Ground-state bootstrap of three coupled Kerr oscillators with three-photon driving

Bosonic modes a, b and c have, with no cut-off on the number of quanta,
  H = a†²a² + 0.25(a†³ + a³) + b†²b² + 0.25(b†³ + b³) + c†²c² + 0.25(c†³ + c³) − 0.5(a†b + b†a) − 0.5(b†c + c†b).
Bound its lowest eigenvalue E₀ on both sides.

Bounds, including derived ones, are rounded outwards (lower ones down, upper ones up). Widths and growth factors come from the printed numbers.

H conserves a†a + b†b + c†c modulo 3. Means are taken in a ground state, averaged over all phase rotations that fix H, (a, c) → (c, a) and complex conjugation, so they are real. The equations of motion are
  [a, H] = 2a†a² + 0.75a†² − 0.5b
  [b, H] = 2b†b² + 0.75b†² − 0.5a − 0.5c
  [c, H] = 2c†c² + 0.75c†² − 0.5b
Stationarity, ⟨[O, H]⟩ = 0, gives
  O = a†b: −2⟨a†b†a²⟩ + 2⟨b†²ab⟩ − 0.75⟨a²b⟩ + 0.75⟨ab²⟩ − 0.5⟨a†a⟩ − 0.5⟨c†a⟩ + 0.5⟨b†b⟩ = 0
  O = a³: 6⟨a†a⁴⟩ + 2.25⟨a†²a²⟩ + 6⟨a³⟩ − 1.5⟨a²b⟩ + 4.5⟨a†a⟩ + 1.5 = 0
  O = b³: 6⟨b†b⁴⟩ + 2.25⟨b†²b²⟩ − 1.5⟨ab²⟩ + 6⟨b³⟩ − 1.5⟨b²c⟩ + 4.5⟨b†b⟩ + 1.5 = 0
  O = c³: 6⟨c†c⁴⟩ + 2.25⟨c†²c²⟩ − 1.5⟨bc²⟩ + 6⟨c³⟩ + 4.5⟨c†c⟩ + 1.5 = 0
  O = c†b: 2⟨b†c†b²⟩ − 2⟨c†²bc⟩ + 0.75⟨b²c⟩ − 0.75⟨bc²⟩ − 0.5⟨c†a⟩ + 0.5⟨b†b⟩ − 0.5⟨c†c⟩ = 0
No operator lowers the ground energy, so ⟨O†[H, O]⟩ ≥ 0:
  O = a: −2⟨a†²a²⟩ − 0.75⟨a³⟩ + 0.5⟨b†a⟩ ≥ 0
  O = a†: 2⟨a†²a²⟩ + 0.75⟨a³⟩ + 4⟨a†a⟩ − 0.5⟨b†a⟩ ≥ 0
  O = b: −2⟨b†²b²⟩ − 0.75⟨b³⟩ + 0.5⟨b†a⟩ + 0.5⟨c†b⟩ ≥ 0
  O = b†: 2⟨b†²b²⟩ + 0.75⟨b³⟩ − 0.5⟨b†a⟩ + 4⟨b†b⟩ − 0.5⟨c†b⟩ ≥ 0
  O = a†a: −2.25⟨a³⟩ + 0.5⟨b†a⟩ ≥ 0
  O = a†b: 2⟨a†²b†a²b⟩ − 2⟨a†b†²ab²⟩ + 0.75⟨b†a³b⟩ − 0.75⟨a†ab³⟩ + 0.5⟨a†b†a²⟩ + 4⟨a†b†ab⟩ + 0.5⟨a†c†ab⟩ − 0.5⟨b†²ab⟩ − 2⟨b†²b²⟩ − 0.75⟨b³⟩ + 0.5⟨b†a⟩ + 0.5⟨c†b⟩ ≥ 0

For a short certificate, H equals −3 + Σ v†Gv, where the positive pivots of G's Gaussian elimination show that it is a sum of squares:
  v = (c†c, b†b, a†a, 1), G = [0.4, 0, 0, −0.5215; 0, 0.539, 0, −0.805; 0, 0, 0.4, −0.5215; −0.5215, −0.805, −0.5215, 2.642], pivots ≈ 0.40, 0.54, 0.40, 0.080
    v†Gv = 0.4a†²a² + 0.539b†²b² + 0.4c†²c² − 0.643a†a − 1.071b†b − 0.643c†c + 2.642
  v = (c², b², a², c†, b†, a†), G = [0.6, 0, 0, 0.25, 0, 0; 0, 0.461, 0, 0, 0.25, 0; 0, 0, 0.6, 0, 0, 0.25; 0.25, 0, 0, 0.109, −0.002, −0.002; 0, 0.25, 0, −0.002, 0.14, −0.002; 0, 0, 0.25, −0.002, −0.002, 0.109], pivots ≈ 0.60, 0.46, 0.60, 0.0048, 0.0036, 0.0018
    v†Gv = 0.6a†²a² + 0.461b†²b² + 0.6c†²c² + 0.25(a†³ + a³) + 0.25(b†³ + b³) + 0.25(c†³ + c³) + 0.109a†a − 0.002(a†b + b†a) − 0.002(a†c + c†a) + 0.14b†b − 0.002(b†c + c†b) + 0.109c†c + 0.358
  v = (c, b, a), G = [0.534, −0.498, 0.002; −0.498, 0.931, −0.498; 0.002, −0.498, 0.534], pivots ≈ 0.53, 0.47, 0.0064
    v†Gv = 0.534a†a − 0.498(a†b + b†a) + 0.002(a†c + c†a) + 0.931b†b − 0.498(b†c + c†b) + 0.534c†c
So E₀ ≥ −3.

By themselves, squares O†O with O above degree 2 add nothing, since their leading terms can't cancel. They count in the rows that impose both ⟨O†O⟩ ≥ 0 and ⟨O†[H, O]⟩ ≥ 0. The table has the least and greatest ⟨H⟩ that the constraints allow, for all O up to a degree, from exactly checked semidefinite duals. The width between them is relative to 0.521, the best upper bound's gain over the best coherent state, whose energy is about −0.851.

constraints | free moments | lower | upper | width | seconds
squares only | 23 | −1.833 | none | — | 0.09
both, degree 2 | 46 | −1.833 | −0.146 | 3.2 | 0.2
both, degree 3 | 171 | −1.430 | −0.249 | 2.3 | 3

A trial state with 18 oscillator states a mode gives E₀ ≤ −1.372. With constraints left out at degree 3, each bound's distance from the opposite end of the best interval, [−1.430, −1.372], grows by the factor in brackets:

restriction | lower | upper
O above degree 2 only annihilates | −1.677 (×5.3) | −0.160 (×1.1)
O above degree 2 has at most one creation operator | −1.519 (×2.5) | −0.181 (×1.1)
no O above degree 2 mixes modes | −1.586 (×3.7) | −0.157 (×1.1)
⟨O†[H, O]⟩ ≥ 0 only to degree 2, stationarity kept | −1.433 (×1.1) | −0.184 (×1.1)
⟨O†O⟩ only to degree 2 | −1.833 (×7.9) | −0.171 (×1.1)

With ⟨H⟩ at most the trial state's energy, the constraints bound other means, beside uncertified values.

mean of | certified at degree 3 | an optimum with squares only
a†a | [0.64, 0.98] | 0.96
b†b | [0.77, 1.08] | 1.14
a†²a² | [0.16, 0.31] | 0.37
a†b + b†a | [1.26, 1.62] | 1.88
a†b†ab | [0.35, 0.91] | 0.96

The best coherent state, rounded to a = −0.8, b = −0.9 and c = −0.8, gives E₀ ≤ −0.841. On the Fock states |0, 1, 1⟩, |0, 2, 0⟩, |1, 0, 1⟩, |1, 1, 0⟩, |2, 0, 0⟩,
  H = [0, −0.5√2, −0.5, 0, 0; −0.5√2, 2, 0, −0.5√2, 0; −0.5, 0, 0, −0.5, 0; 0, −0.5√2, −0.5, 0, −0.5√2; 0, 0, 0, −0.5√2, 2],
and the vector (0.82, 0.44, 0.95, 1, 0.24) gives E₀ ≤ −0.95. The ratio ⟨a†²a²⟩/⟨a†a⟩² is in [0.16, 0.76], so the number distribution is narrower than Poisson's.